The saturation field of the spin-(½, 1) Heisenberg zigzag ladder with unequal legs

Each cell n ∈ ℤ has spins aₙ and bₙ of lengths ½ and 1 (ħ = 1), and

H = H₀ − h Sᶻ_total, with H₀ = Σₙ [aₙ·bₙ + bₙ·aₙ₊₁ + 2 aₙ·aₙ₊₁ − bₙ·bₙ₊₁].

Bracket h_sat, the least h at which the polarized state is a ground state.

Upper bounds are rounded up.

The polarized state has ⟨H₀⟩ = 2 × 1/2 + 2 × 1/4 − 1 = 0.5 per cell. A magnon (one spin lowered by a step) of momentum k costs an eigenvalue of h + T, where the Hermitian matrix T has

T_aa = −4 + 2 cos k, T_bb = 1 − 2 cos k, T_ab = 0.5√2 (1 + e^(−ik)).

With u = cos k, det(h + T) = h² − 3h − 4u² + 9u − 5. This is h(h − 3) at k = 0 and (h − 6)(h + 3) at k = π. Over all k, the largest root in h occurs at k = π. Below it a magnon lowers the energy, so h_sat ≥ h₁ = 6, where det(h + T) = −4(u + 1)(u − 3.25).

For each spin let ν = s − Sᶻ and β = S⁺/√(2s). Then, summing the quadratic form over sites, H = const + β†(h + T)β + V, with

V = Σₙ [ν(aₙ)ν(bₙ) + ν(bₙ)ν(aₙ₊₁) + 2 ν(aₙ)ν(aₙ₊₁) − ν(bₙ)ν(bₙ₊₁) + (h + 1) ν(bₙ)(ν(bₙ) − 1)/2].

Magnons attract through ν(bₙ)ν(bₙ₊₁), so h₁ might not suffice.

From above, H is the sum of the translates of

K = (1/2) (a₁·b₁ + a₂·b₂) + b₁·a₂ + 2 a₁·a₂ − b₁·b₂ − h[(1/2) (aᶻ₁ + aᶻ₂ + bᶻ₁ + bᶻ₂)],

whose polarized state lies below all its states with 1, 2, 3 and 4 magnons beyond h ≈ 6.446, 3.223, 2.149 and 1.611 respectively (no larger number needs more than the highest of these), so h_sat ≤ 6.446. Adding to K the best terms that cancel between translates gives 6.00001.

So 6 ≤ h_sat ≤ 6.00001, which is within 0.00001 of h₁. The upper bound comes from K with the best terms added, by a separate certificate that is not printed.

With coupling g on bₙ·bₙ₊₁, the cluster a₁…b₃ confirms each h₁ as h_sat to 0.00001:

g | h₁ | reached at
each of −0.25, −0.5, −1.5, −2 and −3 | 6 | k = π